Which solvable potential comes closest to a sum of two powers in five dimensions?

In the continuum in five dimensions, H = −∇² + V(r) (ħ = 1, mass ½), with V(r) = r^(1/3) − 1/r. With n radial nodes, bound the levels (n = 0, ℓ = 0), (n = 0, ℓ = 1), (n = 1, ℓ = 0) and (n = 0, ℓ = 2) by pointwise comparison with solvable potentials. Errors, in brackets, are relative to the kinetic energy.

Bounds are rounded outwards (lower ones down, upper ones up). Errors and the gap come from the printed numbers.

Let U be V plus the centrifugal term. If U − W ≥ c everywhere, min–max puts each level above c plus W's level, and U − W ≤ c puts it below. Each c is proved in interval arithmetic, for rounded parameters. Only some of the forms tried are listed. On each side the last is the best, leaving aside any that barely improves on a simpler one. Errors are measured from the middle of the node count's interval.

For n = 0, ℓ = 0, U = r^(1/3) − 1/r + 2/r², and a validated node count gives 1.61917 < E < 1.61918, with a kinetic energy near 0.413.
- The Coulomb form, W = s(s − 1)/r² − b/r, has the level −b²/(2n + 2s)². With s = 2 and b = 2.54: W = 2/r² − 2.54/r and U − W ≥ 1.9547, tightest at r ≈ 3.1. Adding −(2.54/4)² ≈ −0.4032 gives E ≥ 1.551 (17%).
- The Pöschl–Teller form, W = α²s(s − 1)/sinh²(αr) − α²b(b + 1) sech²(αr), has the level −α²(b − s − 2n)² if b > s + 2n. With α = 0.24, s = 1.58 and b = 3.79: W = 0.05278464/sinh²(0.24r) − 1.04567616 sech²(0.24r) and U − W ≥ 1.8841, tightest at r ≈ 1.9 and 4.6. Adding −(0.24·2.21)² ≈ −0.2813 gives E ≥ 1.602 (4.2%).
- From below, the search found no gain from moving s away from 2 in the Coulomb form.
- The oscillator form, W = s(s − 1)/r² + b²r², has the level b(4n + 2s + 1). With s = 2 and b = 0.158: W = 2/r² + 0.024964r² and U − W ≤ 0.9381, tightest at r ≈ 4.0. Adding 0.158·5 ≈ 0.7900 gives E ≤ 1.729 (27%).
- The trigonometric Rosen–Morse form, W = s(s − 1)α²/sin²(αr) − bα cot(αr), has the level −b²/(2n + 2s)² + α²(n + s)² inside a wall at π/α. With α = 0.23, s = 2.28 and b = 2.57: W = 0.15438336/sin²(0.23r) − 0.5911 cot(0.23r) and U − W ≤ 1.66978, tightest at r ≈ 1.9 and 4.6. Adding 0.5244² − (2.57/4.56)² ≈ −0.04265 gives E ≤ 1.6272 (1.9%).
- From above, the search found no gain from moving s away from 2 in the oscillator form.
The gap is 6.1%. This is how far the two best curves lie from U:
r | 1.3 | 2.3 | 3.6 | 5.2 | 7.2
probability inside r | 2% | 16% | 51% | 85% | 98%
Pöschl–Teller, below | 0.0466 | 0.0047 | 0.0054 | 0.0036 | 0.0635
trigonometric Rosen–Morse, above | 0.0258 | 0.0015 | 0.0024 | 0.0014 | 0.0451

For n = 0, ℓ = 1, U = r^(1/3) − 1/r + 6/r², and a validated node count gives 1.92036 < E < 1.92037, with a kinetic energy near 0.393.
- Coulomb, with s = 3 and b = 3.72: W = 6/r² − 3.72/r and U − W ≥ 2.2535, tightest at r ≈ 4.8. Adding −(3.72/6)² ≈ −0.3844 gives E ≥ 1.869 (13%).
- Pöschl–Teller, with α = 0.15, s = 2.49 and b = 6.31: W = 0.08347725/sinh²(0.15r) − 1.03783725 sech²(0.15r) and U − W ≥ 2.24248, tightest at r ≈ 3.2 and 6.6. Adding −(0.15·3.82)² ≈ −0.32833 gives E ≥ 1.9141 (1.6%).
- Oscillator, with s = 3 and b = 0.109: W = 6/r² + 0.011881r² and U − W ≤ 1.2249, tightest at r ≈ 5.7. Adding 0.109·7 ≈ 0.7630 gives E ≤ 1.988 (17%).
- Trigonometric Rosen–Morse, with α = 0.15, s = 3.57 and b = 4.15: W = 0.20643525/sin²(0.15r) − 0.6225 cot(0.15r) and U − W ≤ 1.97536, tightest at r ≈ 3.5 and 6.9. Adding 0.5355² − (4.15/7.14)² ≈ −0.05107 gives E ≤ 1.9243 (1.0%).

For n = 1, ℓ = 0, U = r^(1/3) − 1/r + 2/r², and a validated node count gives 2.0198 < E < 2.0199, with a kinetic energy near 0.409.
- Coulomb, with s = 2 and b = 3.72: W = 2/r² − 3.72/r and U − W ≥ 2.2535, tightest at r ≈ 4.8. Adding −(3.72/6)² ≈ −0.3844 gives E ≥ 1.869 (37%).
- Pöschl–Teller, with α = 0.17, s = 1.54 and b = 6.17: W = 0.02403324/sinh²(0.17r) − 1.27850421 sech²(0.17r) and U − W ≥ 2.1943, tightest at r ≈ 1.7 and 7.6. Adding −(0.17·2.63)² ≈ −0.1999 gives E ≥ 1.994 (6.3%).
- Oscillator, with s = 2 and b = 0.086: W = 2/r² + 0.007396r² and U − W ≤ 1.4088, tightest at r ≈ 7.3. Adding 0.086·9 ≈ 0.7740 gives E ≤ 2.183 (40%).
- Trigonometric Rosen–Morse, with α = 0.17, s = 2.45 and b = 3.29: W = 0.10266725/sin²(0.17r) − 0.5593 cot(0.17r) and U − W ≤ 1.9186, tightest at r ≈ 1.9 and 8.0. Adding 0.5865² − (3.29/6.9)² ≈ 0.1166 gives E ≤ 2.036 (3.9%).

For n = 0, ℓ = 2, U = r^(1/3) − 1/r + 12/r², and a validated node count gives 2.13290 < E < 2.13291, with a kinetic energy near 0.394.
- Coulomb, with s = 4 and b = 4.97: W = 12/r² − 4.97/r and U − W ≥ 2.4769, tightest at r ≈ 6.4. Adding −(4.97/8)² ≈ −0.3860 gives E ≥ 2.090 (11%).
- Pöschl–Teller, with α = 0.11, s = 3.38 and b = 8.92: W = 0.09733724/sinh²(0.11r) − 1.07068544 sech²(0.11r) and U − W ≥ 2.50085, tightest at r ≈ 4.6 and 8.5. Adding −(0.11·5.54)² ≈ −0.37137 gives E ≥ 2.1294 (0.89%).
- Oscillator, with s = 4 and b = 0.0871: W = 12/r² + 0.00758641r² and U − W ≤ 1.3989, tightest at r ≈ 7.2. Adding 0.0871·9 ≈ 0.7839 gives E ≤ 2.183 (13%).
- Trigonometric Rosen–Morse, with α = 0.12, s = 4.73 and b = 5.37: W = 0.25405776/sin²(0.12r) − 0.6444 cot(0.12r) and U − W ≤ 2.13527, tightest at r ≈ 4.6 and 8.4. Adding 0.5676² − (5.37/9.46)² ≈ −0.00006 gives E ≤ 2.1353 (0.61%).

By these comparisons, the step from (n = 0, ℓ = 1) up to (n = 1, ℓ = 0) is between 0.069 and 0.122, which proves their order.